A Delsarte–Yudin test of the harmonic frame {0, 1, 2, 4} modulo 7 as a ground state of (1 − r²)² on ℂP³

N = 7 pure states of a system with 4 levels act as classical particles. Unit vectors x and y have the distance r = √(1 − |⟨x,y⟩|²). The energy E sums (1 − r²)² over all 21 pairs, and E₀ is its minimum. The candidate is the states with amplitudes ω^(ja)/√4, where ω = exp(2πi/7), a runs over 0, 1, 2, 4, and j = 0, …, 6.

Among the a, the differences 1, 2, …, 3 modulo 7 occur 2, 2, 2 times. So |Σ ω^(ja)|² = 2, 2, 2 for j = 1, …, 3, and dividing by 16 gives the squared overlaps.

With t = |⟨x,y⟩|², a pair has f(t) = t². The zonal polynomials of ℂP³ are P₁ = (4t − 1)/3, P₂ = (15t² − 10t + 1)/6, P₃ = (56t³ − 63t² + 18t − 1)/10, … Decimals are calculated from unrounded values, and then rounded.
t | partners n | f | P₁ | P₂ | P₃
1/8 | 6 | 1/64 | −1/6 | −1/384 | 3/80
So E/N = ½ Σ n f = 3/64. The candidate's structure factors S_k = 1 + Σ n P_k are S₁ = 0, S₂ = 63/64, S₃ = 49/40, so it's a 1-design. Any configuration's S_k are sums of squares, and for h = Σ c_k P_k,
2E/N = 7c₀ − h(1) + Σ n (f − h) + Σ_(k≥1) c_k S_k.
A bound needs h ≤ f and c₁, c₂, … ≥ 0.

Equality needs h to touch f at the candidate's value of t, tangentially. That takes degree 1, which the design's strength covers. At t = 1/8, f = 1/64 and f′ = 1/4, so the tangent is h = 3/64 + (3/16) P₁. The slack f − h = (t − 1/8)² is nonnegative on [0, 1).

Hence E₀/N ≥ (7c₀ − h(1))/2 = (7 × 3/64 − 15/64)/2. Both slack sums vanish exactly on the candidate, so it is a ground state, and E₀/N = 0.0468750 exactly. Newton's products have no negative coefficient on P₁, P₂, …, so the proof works for every f with nonnegative derivatives: the candidate is universally optimal in Cohn and Kumar's sense.